The magnetic field that flips a spin in a two-electron centre of charge 7 with g = 4

In atomic units and in the continuum, two electrons with g-factor 4 have H = Σ ((pᵢ + B × rᵢ/2)²/2 − 7/rᵢ + 2B·sᵢ) + 1/r₁₂. Bound B*, the infimum of the field strengths at which the lowest triplet is below the lowest singlet.

Final and intermediate bounds are rounded outwards (lower ones down, upper ones up), with their coefficients rounded in the safe direction. Gaps come from the printed bounds.

1. Triplets from below. Drop the repulsion, so that a triplet fills two different orbitals. With m the angular momentum along B and ρ the distance from that axis, the field adds mB/2 + B²ρ²/8, so levels with m = 0 can only rise. For m ≠ 0, (m² − 1)/ρ² + B²ρ²/4 ≥ B√(m² − 1) ≥ B(|m| − 1) gives (m/ρ + Bρ/2)² ≥ 1/ρ² − B, so those lie at most B/2 below the field-free 2p level. The two lowest orbitals are at least −49/2 and −49/8 − B/2, and with their spins a triplet has at least −245/8 − 5B/2.

2. A singlet. Two electrons in e^(−6.69r) repel by 5·6.69/8 and have ⟨ρ²⟩ = 2/6.69², so their energy is 6.69² − (14 − 5/8)·6.69 + B²/(2·6.69²) ≤ −44.72 + 0.0112B². Since −44.72 + 0.0112·5.50² ≤ −245/8 − (5/2)·5.50, no triplet is lower up to B = 5.50.

3. Singlets from below. By the diamagnetic inequality, no singlet lies below the field-free ground state. There the repulsion is at least 1/⟨r₁₂⟩ = 16/5 times the projector on the bare 1s² (Bazley), and the next bare level is 147/8 higher. That gives −49 + min(16/5, 147/8) ≥ −45.8.

4. A triplet at B = 8.5. e^(−7r) has 7²/2 − 7·7 + 8.5²/(4·7²) ≤ −24.131, and (x − iy)e^(−4.3r), with ⟨ρ²⟩ = 6/4.3², has 4.3²/2 − 7·4.3/2 − 8.5/2 + 3·8.5²/(4·4.3²) ≤ −7.124. They are orthogonal and exchange only lowers their determinant, so by Newton's theorem they repel by at most the second's ⟨1/r⟩ = 4.3/2. With both spins down the total is at most −24.131 − 7.124 + 2.15 − 17 = −46.105 < −45.8, below every singlet.

Result: 5.50 ≤ B* ≤ 8.5. The gap is 35.3% of the upper bound, 8.5.

Second case. Two electrons with g-factor 6 have H = Σ ((pᵢ + B × rᵢ/2)²/2 − 7/rᵢ + 3B·sᵢ) + 1/r₁₂.

1. Triplets from below. The two lowest orbitals are at least −49/2 and −49/8 − B/2, and with their spins a triplet has at least −245/8 − 7B/2.

2. A singlet. Two electrons in e^(−6.69r) repel by 5·6.69/8 and have ⟨ρ²⟩ = 2/6.69², so their energy is 6.69² − (14 − 5/8)·6.69 + B²/(2·6.69²) ≤ −44.72 + 0.0112B². Since −44.72 + 0.0112·3.97² ≤ −245/8 − (7/2)·3.97, no triplet is lower up to B = 3.97.

3. Singlets from below. As in the last case.

4. A triplet at B = 5.5. e^(−7r) has 7²/2 − 7·7 + 5.5²/(4·7²) ≤ −24.345, and (x − iy)e^(−4r), with ⟨ρ²⟩ = 6/4², has 4²/2 − 7·4/2 − 5.5/2 + 3·5.5²/(4·4²) ≤ −7.332. They are orthogonal and exchange only lowers their determinant, so by Newton's theorem they repel by at most the second's ⟨1/r⟩ = 4/2. With both spins down the total is at most −24.345 − 7.332 + 2 − 16.5 = −46.177 < −45.8, below every singlet.

Result: 3.97 ≤ B* ≤ 5.5. The gap is 27.8% of the upper bound, 5.5.

Third case. Two electrons with g-factor 10 have H = Σ ((pᵢ + B × rᵢ/2)²/2 − 7/rᵢ + 5B·sᵢ) + 1/r₁₂.

1. Triplets from below. The two lowest orbitals are at least −49/2 and −49/8 − B/2, and with their spins a triplet has at least −245/8 − 11B/2.

2. A singlet. Two electrons in e^(−6.69r) repel by 5·6.69/8 and have ⟨ρ²⟩ = 2/6.69², so their energy is 6.69² − (14 − 5/8)·6.69 + B²/(2·6.69²) ≤ −44.72 + 0.0112B². Since −44.72 + 0.0112·2.54² ≤ −245/8 − (11/2)·2.54, no triplet is lower up to B = 2.54.

3. Singlets from below. As in the last case.

4. A triplet at B = 3.3. e^(−7r) has 7²/2 − 7·7 + 3.3²/(4·7²) ≤ −24.444, and (x − iy)e^(−3r), with ⟨ρ²⟩ = 6/3², has 3²/2 − 7·3/2 − 3.3/2 + 3·3.3²/(4·3²) ≤ −6.742. They are orthogonal and exchange only lowers their determinant, so by Newton's theorem they repel by at most the second's ⟨1/r⟩ = 3/2. With both spins down the total is at most −24.444 − 6.742 + 1.5 − 16.5 = −46.186 < −45.8, below every singlet.

Result: 2.54 ≤ B* ≤ 3.3. The gap is 23.0% of the upper bound, 3.3.